Is the CCSD density matrix that of any state? 2-pyrone (C₅H₄O₂) with C3–H2 at 1.3 Å, (8e, 8o)

The model geometry is planar Cs, with these bond lengths in Å: C1–O1 1.20; C1–C2 1.45; C1–O2 1.39; C2–C3 1.35; C3–C4 1.42; C4–C5 1.35; C5–O2 1.33; C2–H1 1.08; C3–H2 1.08; C4–H3 1.08; C5–H4 1.08. Angles: C4–C3–C2 120°, C1–C2–C3 121°, C5–C4–C3 118°, O1–C1–C2 126°, H2–C3–C2 121°, H1–C2–C3 123°, H3–C4–C3 121°, H4–C5–C4 124°. From there C3–H2 is set to 1.3 Å, the pieces moving rigidly. H is the Coulomb Hamiltonian of 8 electrons in the 8 natural orbitals of a ¹A′ CASSCF/6-31G solution, with 21 inner orbitals (18 a′, 3 a″) kept full. This finite model is defined by its integrals in double precision, and its lower bounds say nothing about the continuum.

Orbitals (Cs labels; main atomic weights):
1 (a′): σ(C3–C4, C4–H3); C4 2p 27%, C3 2p 24%, C4 2s 23%
2 (a′): σ(C3–C4, C4–H3); C4 2p 52%, H3 1s 30%
3 (a′): σ(C3–H2); H2 1s 45%, C3 2p 41%
4 (a″): π(C2–C3); C2 2p 50%, C3 2p 43%
5 (a″): π*(C2–C3); C3 2p 52%, C2 2p 39%
6 (a′): σ*(C3–H2); H2 1s 53%, C3 2p 28%
7 (a′): σ*(C4–H3); H3 1s 49%, C4 2s 25%
8 (a′): σ*(C3–C4); C4 2p 39%, C3 2p 31%

The determinant Φ with occupations |22220000⟩ lies at −341.1921 hartree. E is H's lowest singlet eigenvalue, in millihartree (mEh) from there, and −E will be called the correlation energy. Which positivity conditions do the CCSD moments break, and does that take the CCSD energy below E?

Energy bounds are rounded outwards (lower ones down, upper ones up), and the Hartree–Fock, MP2, CCSD and CCSD(T) energies towards E. The bounds' gaps, and the percentages that follow, come from the printed numbers.

⟨H⟩ is linear in the one- and two-electron density matrices (the moments), so its minimum under conditions that every state obeys is a lower bound, here certified in interval arithmetic. The minimizing moments are called the optimum. With annihilators a, occupations n = a†a and their total N, ⟨B†B⟩ ≥ 0 for any linear combination B of monomials aa (D), a†a† (Q) or a†a (G). For aaa (T1) or a†aa (T2), the three-electron terms cancel in ⟨B†B + BB†⟩ ≥ 0. The moments are spin-invariant, and obey the sum rules ⟨X(N − 8)⟩ = ⟨XS_z⟩ = 0 for X = 1 or a†a.

Full CI (924 ¹A′ functions) gives a state Ψ with the leading weights |22220000⟩ 0.930, |22202000⟩ 0.032, |22020200⟩ 0.015, |20220020⟩ 0.0035, |22111100⟩ 0.0031, |11220020⟩ 0.0019. Ψ proves E ≤ −87.434 and is numerically exact, so a lower bound's gap to that is its own slack. MP2, CCSD (iterated from the CISD amplitudes) and CCSD(T) are floating-point values for the same H, on the restricted Hartree–Fock solution that Φ relaxes to. Its HOMO–LUMO gap is 0.62 hartree. In mEh from Φ, it lies at −0.291, MP2 at −59.205, CCSD at −87.109 and CCSD(T) at −87.338.

The CCSD moments are symmetrized matrix elements between its left (Λ) and right states. They obey the sum rules and give its energy, but since the two states differ, squares need not be positive. Like the optima, they are uncertified. In this selection, n with no arrow counts both spins.
rounded mean of | Ψ | CCSD | DQG+T1+T2 | DQG
n₁ | 1.986 | 1.986 | 1.986 | 1.982
n₂ | 1.981 | 1.981 | 1.981 | 1.980
n₃ | 1.962 | 1.963 | 1.962 | 1.960
n₄ | 1.928 | 1.928 | 1.927 | 1.921
n₅ | 0.073 | 0.072 | 0.073 | 0.079
n₆ | 0.038 | 0.037 | 0.038 | 0.040
n₇ | 0.018 | 0.018 | 0.018 | 0.019
n₈ | 0.015 | 0.014 | 0.015 | 0.018
a†₅↑a†₅↓a₄↓a₄↑ | −0.179 | −0.179 | −0.179 | −0.186
a†₆↑a†₆↓a₃↓a₃↑ | −0.124 | −0.124 | −0.124 | −0.131
a†₇↑a†₇↓a₂↓a₂↑ | −0.061 | −0.060 | −0.061 | −0.062

An eigenvalue is the least value of a condition's mean square over B with coefficients of norm 1. For the CCSD moments:
condition | eigenvalue | its operator B
D | −0.00009 | 0.75 a₆↓a₆↑ − 0.62 a₅↓a₅↑ − 0.11 a₄↓a₄↑ + 0.11 a₈↓a₈↑ + …
Q | −0.00011 | 0.75 a†₄↑a†₄↓ − 0.58 a†₃↑a†₃↓ − 0.16 a†₁↑a†₃↓ + 0.16 a†₁↓a†₃↑ + 0.13 a†₅↑a†₅↓ + …
G | −0.00014 | 0.72 a†₃↑a₆↓ − 0.65 a†₄↑a₅↓ − 0.12 a†₁↑a₈↓ + 0.10 a†₁↑a₆↓ + 0.10 a†₅↑a₄↓ + …
T1 | above −10⁻⁵ | –
T2 | −0.00015 | 0.55 n₅↑a₄↑ + 0.51 n₅↓a₄↑ − 0.40 n₄↓a₄↑ − 0.28 a†₄↓a₅↓a₅↑ + 0.16 a†₆↑a₅↑a₃↑ + …

CCSD violates Q, for example on orbitals 4 [π(C2–C3)] and 5 [π*(C2–C3)]. Take B₁ = a†₅↑a†₅↓ and B₂ = a†₄↑a†₄↓.
rounded mean of | Ψ | CCSD
B₁†B₁ = (1−n₅↑)(1−n₅↓) = 1 − n₅↑ − n₅↓ + n₅↑n₅↓ | 0.960811 | 0.961210
B₂†B₂ = (1−n₄↑)(1−n₄↓) = 1 − n₄↑ − n₄↓ + n₄↑n₄↓ | 0.033592 | 0.033187
B₁†B₂ = a₅↓a₅↑a†₄↑a†₄↓ = a†₄↑a†₄↓a₅↓a₅↑ | −0.179314 | −0.178669
In the last column the cross term's size exceeds the Cauchy–Schwarz limit √(0.961210×0.033187) = 0.178605. For B = 3B₁ + 16B₂, ⟨B†B⟩ = 9×0.961210 + 256×0.033187 − 96×0.178669 = −0.005462, against 0.032707 in Ψ.

CCSD violates G, for example on orbitals 3 [σ(C3–H2)], 4 [π(C2–C3)], 5 [π*(C2–C3)], 6 [σ*(C3–H2)] and 8 [σ*(C3–C4)]. Take B₁ = a†₅↑a₃↓, B₂ = a†₄↑a₆↓ and B₃ = a†₄↑a₈↓.
rounded mean of | Ψ | CCSD
B₁†B₁ = n₃↓(1−n₅↑) = n₃↓ − n₃↓n₅↑ | 0.946458 | 0.946303
B₂†B₂ = (1−n₄↑)n₆↓ = n₆↓ − n₄↑n₆↓ | 0.001738 | 0.001032
B₃†B₃ = (1−n₄↑)n₈↓ = n₈↓ − n₄↑n₈↓ | 0.000730 | 0.000453
B₁†B₂ = a†₃↓a₅↑a†₄↑a₆↓ = a†₃↓a†₄↑a₆↓a₅↑ | 0.030565 | 0.030188
B₁†B₃ = a†₃↓a₅↑a†₄↑a₈↓ = a†₃↓a†₄↑a₈↓a₅↑ | 0.000651 | 0.000709
B₂†B₃ = (1 − n₄↑)a†₆↓a₈↓ | −0.000164 | −0.000164
For B = B₁ − 30B₂ − 12B₃, the last column gives ⟨B†B⟩ = 0.946303 + 900×0.001032 + 144×0.000453 − 60×0.030188 − 24×0.000709 − 720×0.000164 = −0.006041, against 0.648174 in Ψ.

The lower bounds L are:
conditions | L | gap over −E | seconds
DQ | −321.044 | 267% | 0.1
DQG | −94.993 | 8.6% | 0.2
DQG+T1 | −89.171 | 2.0% | 0.5
DQG+T1+T2 | −87.583 | 0.17% | 4.0
Each comes with an identity ⟨H⟩ − L = a sum of squares, which holds for any moments that obey the sum rules. Split by condition, the certificates found give, in mEh:
certificate | moments | D | Q | G | T1 | T2 | rounding | ⟨H⟩ − L
DQ | Ψ | 120.829 | 112.780 | – | – | – | 0.001 | 233.610
DQ | CCSD | 121.534 | 112.401 | – | – | – | 0.000 | 233.935
DQG | Ψ | 0.840 | 0.956 | 5.761 | – | – | 0.002 | 7.559
DQG | CCSD | 0.812 | 0.962 | 6.110 | – | – | 0.000 | 7.884
DQG+T1 | Ψ | 0.089 | 0.057 | 0.670 | 0.920 | – | 0.001 | 1.737
DQG+T1 | CCSD | 0.083 | 0.035 | 1.008 | 0.936 | – | 0.000 | 2.062
DQG+T1+T2 | Ψ | 0.002 | 0.001 | 0.074 | 0.000 | 0.070 | 0.002 | 0.149
DQG+T1+T2 | CCSD | 0.007 | 0.003 | 0.205 | 0.001 | 0.258 | 0.000 | 0.474

CCSD is at least 0.325 mEh above E (about 0.37% of −E), although no state has its moments. CCSD(T) is at least 0.096 mEh above E (about 0.11% of −E). MP2 is at least 28.229 mEh above E (about 32% of −E).